Smearing bounds for a quantum plasma of two species

Point charges Z fill space on a rigid background of charge density −3/(4πr_s³), with Coulomb forces, in Hartree units. We bound the ground-state energy per particle, ε, at r_s = 0.04, 0.6, 1.5 and 15.

Species | Fixed share | Z | Mass | Statistics
A | 0.7 | 3 | 1 | Fermi, two flavours
B | 0.3 | 5 | 2 | Bose

Bounds are rounded outwards (lower ones down, upper ones up) unless marked ≈, and each species' trial energy is rounded up. Gaps come from the printed numbers.

Following Lieb and Narnhofer, smear each charge over a radius R, with a share Q(y) of it within yR. By Newton's theorem that lowers the repulsion, and with the self-energies Z²α/R added the electrostatic energy is positive. Here α = (1 + ∫₀¹Q²/y² dy)/2. The background costs ZβR²/(2r_s³) more, with β = ∫₀¹y² dQ. The best R = r_s∛(Zα/β) bounds the potential energy by −cZ^(5/3)/r_s, where c = (3/2)∛(α²β).

(a) The density ∝ (1 + 5y)(1 − y)/y has Q = (6/7)y² + (16/7)y³ − (15/7)y⁴, so Q²/y² = (36/49)y² + (192/49)y³ + (76/49)y⁴ − (480/49)y⁵ + (225/49)y⁶. Then 2α = 1 + 12/49 + 48/49 + 76/245 − 80/49 + 225/343 = 2672/1715, and β = 3/7 + 48/35 − 10/7 = 13/35. So ∛(α/β) = 1.280 and c ≤ 0.9129.

(b) The density ∝ y³(1 + 3y) has Q = (7/25)y⁶ + (18/25)y⁷, so Q²/y² = (49/625)y¹⁰ + (252/625)y¹¹ + (324/625)y¹². Then 2α = 1 + 49/6875 + 21/625 + 324/8125 = 96579/89375, and β = 21/100 + 14/25 = 77/100. So ∛(α/β) = 0.8886 and c ≤ 0.9121.

(c) The density ∝ y²(1 + y²)(1 − y) has Q = (168/43)y⁵ − (140/43)y⁶ + (120/43)y⁷ − (105/43)y⁸, so Q²/y² = (28224/1849)y⁸ − (47040/1849)y⁹ + (59920/1849)y¹⁰ − (68880/1849)y¹¹ + (43800/1849)y¹² − (25200/1849)y¹³ + (11025/1849)y¹⁴. Then 2α = 1 + 3136/1849 − 4704/1849 + 59920/20339 − 5740/1849 + 43800/24037 − 1800/1849 + 735/1849 = 327828/264407, and β = 120/43 − 105/43 + 280/129 − 84/43 = 73/129. So ∛(α/β) = 1.031 and c ≤ 0.9021.

The uniform ball has α = β = 3/5 and c = 9/10, the best of these. Here ⟨Z^(5/3)⟩ = 0.7 × 6.2403 + 0.3 × 14.620 = 8.7542, which one radius for all would raise to ∛(⟨Z²⟩²⟨Z⟩) = ∛(13.8² × 3.6) = 8.8177. Ideal Fermi seas bound the kinetic energy by (0.7 × 0.37086)/r_s² ≈ 0.25960/r_s². From above, fermions take the best of a Fermi sea, a polarized one and a polarized determinant of Gaussians on a bcc lattice while bosons take a Bogoliubov state or a bcc crystal of Gaussians. The species are either mixed but independent, or apart in neutral domains, and the table has each one's energy per particle.

r_s | 0.04 | 0.6 | 1.5 | 15
ε ≥, uniform balls of one radius | −36.2 | −12.51 | −5.176 | −0.5280
ε ≥, (a) | −37.6 | −12.60 | −5.213 | −0.5317
ε ≥, (b) | −37.4 | −12.59 | −5.208 | −0.5312
ε ≥, (c) | −35.2 | −12.45 | −5.150 | −0.5254
ε ≥, uniform balls with R ∝ ∛Z | −34.8 | −12.42 | −5.138 | −0.5241
A mixed | 172.1 (sea) | −3.54 (crystal) | −2.037 (crystal) | −0.2772 (crystal)
B mixed | −90.8 (Bogoliubov) | −13.00 (crystal) | −5.687 (crystal) | −0.6258 (crystal)
ε ≤, mixed | 93.3 | −6.37 | −3.132 | −0.3817
A apart | 260.6 (sea) | −3.72 (crystal) | −2.314 (crystal) | −0.3279 (crystal)
B apart | −119.5 (Bogoliubov) | −16.70 (crystal) | −7.441 (crystal) | −0.8323 (crystal)
ε ≤, apart | 146.6 | −7.61 | −3.852 | −0.4792
best gap/(0.9⟨Z^(5/3)⟩/r_s) | 65% | 37% | 24% | 8.5%